Necessary and sufficient conditions for the finite-range well −ln(r)/√r to bind

In the continuum in three dimensions, H = −∇² − g v(r) (ħ = 1, mass ½), with v(r) = −ln(r)/√r for r < 1 and v = 0 beyond. For angular momenta ℓ = 0, 1, 3, 5, 6, 7 and 15, bound the coupling at which the first bound state appears.

Bounds and their coefficients are rounded outwards (lower bounds down, sufficient couplings up). The table of lower bounds and the errors come from the printed numbers.

With t = ln r and λ = ℓ + ½, a sector binds exactly when some w(t), which stands for √r times the radial function, has ∫(w′² + λ²w²) dt < g∫q w² dt, where q = r²v. Hölder's inequality and the sharp Sobolev inequality on the line then require g^p I(p) ≥ C(2λ)^(2p−1), with I(p) = ∫q^p dt and C = p^p Γ(p)²/((p − 1)^(p−1) Γ(2p)) (Glaser–Martin–Grosse–Thirring). p = 1 is Bargmann's condition.

I(1) = ∫₀¹ [−√r ln(r)] dr = 4/9 ≈ 0.444444, so g ≥ 9λ/2
I(5/4) ≈ 0.275409, so g ≥ 7.2340λ^(6/5)
I(3/2) ≈ 0.175057, so g ≥ 8.1607λ^(4/3)
I(2) = ∫₀¹ [r² ln²(r)] dr = 2/27 ≈ 0.0740741, so g ≥ 8.4852λ^(3/2)
I(3) = ∫₀¹ [−r^(7/2) ln³(r)] dr = 32/2187 ≈ 0.0146319, so g ≥ 7.8948λ^(5/3)
I(4) = ∫₀¹ [r⁵ ln⁴(r)] dr = 1/324 ≈ 0.00308642, so g ≥ 7.2799λ^(7/4)
I(6) = ∫₀¹ [r⁸ ln⁶(r)] dr = 80/531441 ≈ 0.000150534, so g ≥ 6.4688λ^(11/6)
p → ∞ is Hardy's bound. q peaks at r ≈ 0.513, where dq/dr = −√r − 3√r ln(r)/2 vanishes, and q ≤ 0.24526 gives g ≥ 4.0773λ².

The resulting lower bounds on g are:
ℓ | p = 1 | 5/4 | 3/2 | 2 | 3 | 4 | 6 | ∞
0 | 2.25 | 3.14 | 3.238 | 2.99 | 2.48 | 2.16 | 1.81 | 1.01
1 | 6.75 | 11.7 | 14.0 | 15.58 | 15.51 | 14.8 | 13.6 | 9.17
3 | 15.7 | 32.5 | 43.3 | 55.5 | 63.6 | 65.19 | 64.3 | 49.9
5 | 24.7 | 55.9 | 79.2 | 109 | 135 | 143.8 | 147.28 | 123
6 | 29.2 | 68.3 | 98.9 | 140 | 178 | 192.6 | 200.0 | 172
7 | 33.7 | 81.1 | 119 | 174 | 226 | 247 | 260.0 | 229
15 | 69.7 | 193 | 315 | 517 | 760 | 881 | 984 | 979

As v never rises, the s wave also needs √g ∫√v dr ≥ π/2 (Calogero–Cohn), and ∫√v dr ≈ 1.36444 gives g ≥ 1.32. Martin's s-wave condition is g² ∫v dr ∫r²v dr ≥ 1. Here ∫v dr = 4 and ∫r²v dr = 4/25 = 0.16, so g ≥ 1.24.

Any trial w gives a sufficient coupling, the left side's integral over the right's. Calogero's has a kink at r = R, and the Sobolev optimizers are smooth.
ℓ = 0: √min(r/R, R/r) with R = 0.38 gives 1/0.25784, or 3.88. √sech(ln(r/0.34)) gives (3π/8)/0.351967, or 3.348.
ℓ = 1: min(r/R, R/r)^(3/2) with R = 0.44 gives 3/0.13555, or 22.2. sech(3 ln(r/0.4)/2) gives 4/0.244475, or 16.37.
ℓ = 3: min(r/R, R/r)^(7/2) with R = 0.49 gives 7/0.066906, or 104.7. sech³(7 ln(r/0.43)/6) gives (64/5)/0.192935, or 66.35.
ℓ = 5: min(r/R, R/r)^(11/2) with R = 0.49 gives 11/0.043729, or 252. sech⁵(11 ln(r/0.45)/10) gives (512/21)/0.163901, or 148.76.
ℓ = 6: min(r/R, R/r)^(13/2) with R = 0.49 gives 13/0.037189, or 350. sech⁵(13 ln(r/0.47)/10) gives (6656/231)/0.142508, or 202.20.
ℓ = 7: min(r/R, R/r)^(15/2) with R = 0.49 gives 15/0.032331, or 464. sech⁸(15 ln(r/0.46)/16) gives (98304/2431)/0.153086, or 264.2.
ℓ = 15: min(r/R, R/r)^(31/2) with R = 0.49 gives 31/0.015753, or 1968. sech⁸(31 ln(r/0.5)/16) gives (1015808/12155)/0.0789784, or 1059.

A validated node count gives the true thresholds, and relative errors are measured from the middle of its interval. The table has them for the better upper bound and for the best finite p above. Its last columns share out the latter's loss, unless that is negligible, between the two inequalities, in the true state (uncertified).
ℓ | between | upper bound's error | p | its error | Hölder's share | Sobolev's
0 | 3.3312 and 3.3313 | 0.50% | 3/2 | 2.8% | 87% | 13%
1 | 16.167 and 16.168 | 1.3% | 2 | 3.6% | 75% | 25%
3 | 66.029 and 66.030 | 0.49% | 4 | 1.3% | 74% | 26%
5 | 148.245 and 148.246 | 0.35% | 6 | 0.65% | 69% | 31%
6 | 201.537 and 201.538 | 0.33% | 6 | 0.76% | 68% | 32%
7 | 262.96 and 262.97 | 0.47% | 6 | 1.1% | 64% | 36%
15 | 1047.8 and 1047.9 | 1.1% | 6 | 6.1% | 54% | 46%

Where the rounded working above lands on a short decimal, the bound is taken one unit further out, to allow for the digits not shown.